Weighted clusters for the SU(4) Heisenberg model on the frustrated bilayer kagome lattice, J = (1, 1, 1)

SU(4) spins, each with four colours, sit on the infinite frustrated bilayer kagome lattice. Its 2D cell has six sites (A1 to A6), and A3(−1,1) is A3 shifted by (−1,1) cells. Each cell's 27 bonds form three symmetry classes:
class 1, J₁ = 1: A1–A3, A1–A3(−1,1), A1–A5, A1–A5(0,1), A2–A4, A2–A4(1,−1), A2–A6, A2–A6(1,0), A3–A5, A3–A5(1,0), A4–A6, A4–A6(0,1) (in a layer, making separate nets)
class 2, J₂ = 1: A1–A4, A2–A3, A5–A6 (rungs, making dimers)
class 3, J₃ = 1: A1–A2, A1–A2(−1,1), A1–A6, A1–A6(0,1), A2–A5, A2–A5(1,0), A3–A4, A3–A4(1,−1), A3–A6, A3–A6(1,0), A4–A5, A4–A5(0,1) (diagonals between the layers, making a connected net)
H = Σ J Pᵢⱼ counts each bond once. Pᵢⱼ swaps two sites' colours. Bound the ground-state energy per site, e.

Bounds are rounded outwards (lower ones down, upper ones up), and a tiny safety margin can shift even round values. Gaps and percentages come from the printed numbers.

Let p₁, p₂, p₃ be the means of ⟨P⟩ over each class. Then e = 2p₁ + 0.5 p₂ + 2p₃. The contents of Young diagrams with at most four rows show 4p₁ + p₂ + 4p₃ ≥ −3 on a nine-arm star. Multiplying by 0.5 gives e ≥ −1.5000.

Any state bounds e from above. These repeat a unit along the given cell vectors, perhaps with commuting or disjoint gates on top, so that interval arithmetic can evaluate them on the infinite lattice.
optimized unit | repeated by | e ≤
six unentangled spins | (1,0) (0,1) | 0.3334
three 8-site clusters | (2,0) (0,2) | −0.7499
three 8-site clusters joined by eleven 2-site gates | (2,−4) (1,0) | −0.7499

For Anderson's cluster bound, spread one cell's total couplings, 12 for p₁, 3 for p₂ and 12 for p₃, over the matching terms in a cluster, to make an operator W. Averaged over its symmetry copies, ⟨W⟩ = 6e in the ground state, so e ≥ λ/6 for its lowest eigenvalue λ. The weights can be tuned, and other terms added with weights that cancel over equivalent places, since neither changes that average. These are five of 38 clusters tried with tuned weights, each the best trade-off of bound and simplicity in its size range, except IV, picked as a weaker contrast:
I, a 5-site simplex: A1, A2, A4, A5, A6
II, A1 with six of its nine neighbours: A1, A3(−1,1), A5(0,1), A4, A2(−1,1), A6(0,1), A3
III, A1 with seven of its nine neighbours: A1, A3(−1,1), A5(0,1), A4, A2(−1,1), A6(0,1), A3, A2
IV, a tetrahedron with four of its ten neighbours: A1, A2, A3, A4, A5(1,0), A5(0,1), A6(1,0), A6(0,1)
V, a class-2 bond with its eight neighbours: A1, A4, A2, A3, A5, A6, A5(0,1), A6(0,1), A2(−1,1), A3(−1,1)

The table has certified lower bounds on e, with the number of free weights in brackets. The gap is from a row's best bound to the best trial state's energy, relative to 1.8749, that state's depth below the infinite-temperature energy 1.125.
cluster | sites | bonds by class | equal weights | tuned weights | added pair terms | added three-site terms | gap | seconds
I | 5 | 4+2+4 | −2.5001 | −2.4167 (3) | none free | −2.4167 (6) | 89% | 0.2
II | 7 | 7+3+7 | −1.8334 | −1.7094 (14) | none free | −1.6731 (34) | 49% | 0.8
III | 8 | 8+4+8 | −2.0001 | −1.5709 (9) | none free | −1.5001 (22) | 40% | 1
IV | 8 | 6+4+6 | −2.9306 | −2.5001 (3) | none free | −2.5001 (7) | 93% | 0.7
V | 10 | 12+5+12 | −1.5667 | −1.2273 (3) | none free | not run | 25% | 4
On V, tuned weights close 42% of the gap from −1.5667 and added pair terms none. The 7 sites of II beat the 8 of IV by 0.827.

Number the sites of V from 1 to 10. Each row's terms share its weight evenly.
for | terms | equal weight | mean in a ground state of that W | tuned weight
p₁ | 1–4, 1–5, 1–7, 1–10, 2–3, 2–6, 2–8, 2–9 | 8 | −0.375 | 10.91
p₁ | 3–6, 4–5, 7–10, 8–9 | 4 | −0.554 | 1.09
p₂ | 1–2 | 0.6 | 1.000 | 1.91
p₂ | 3–4, 5–6, 7–8, 9–10 | 2.4 | 0.000 | 1.09
p₃ | 1–3, 1–6, 1–8, 1–9, 2–4, 2–5, 2–7, 2–10 | 8 | −0.375 | 10.91
p₃ | 3–5, 4–6, 7–9, 8–10 | 4 | −0.446 | 1.09
Equal weights let p₂ be 0.000 on 3–4 but 1.000 on the equivalent 1–2. Tuning gives these two terms the weights 0.27 and 1.9, and both means become 0.091 in a mixture of the tuned W's lowest states. For the Young diagrams [4,4,1,1], [3,3,2,2], [4,2,2,2], [5,3,1,1], [4,3,2,1], W's lowest levels are −7.3650, −7.3625, −7.3625, −6.8200, −6.5462, and no other sector goes below the least of them. With these rounded weights, interval Cholesky factorization proves W ≥ −7.3651, so e ≥ −1.2276. The table's −1.2273 comes from a separate certificate, with the weights tuned to seven decimals.

The best lower bound is the table's entry for V with tuned weights, whose certificate isn't printed. So −1.2273 ≤ e ≤ −0.7499, which is 1.0833 to 1.5607 below the unentangled state's 0.3334.
uncertified mean | optimum of cluster V | best trial state | difference × coefficient in e
p₁ | −0.3182 | −0.1146 | 0.4072
p₂ | 0.0909 | −0.7917 | −0.4413
p₃ | −0.3182 | −0.0625 | 0.5114
The last column adds up to 0.4773, which differs from cluster V's gap of 0.4774 owing to rounding.

Retuning cluster III, without added terms, at other values of J₂ gives these bounds, beside its uncertified means:
J₂ | e ≥ | p₁ | p₂ | p₃
0.25 | −1.8751 | −0.50 | 1.00 | −0.50
0.5 | −1.7501 | −0.50 | 1.00 | −0.50
0.75 | −1.6251 | −0.50 | 1.00 | −0.50
1.25 | −1.5792 | −0.38 | −0.11 | −0.38
1.5 | −1.5976 | −0.37 | −0.16 | −0.37
2 | −1.6667 | −0.24 | −0.71 | −0.24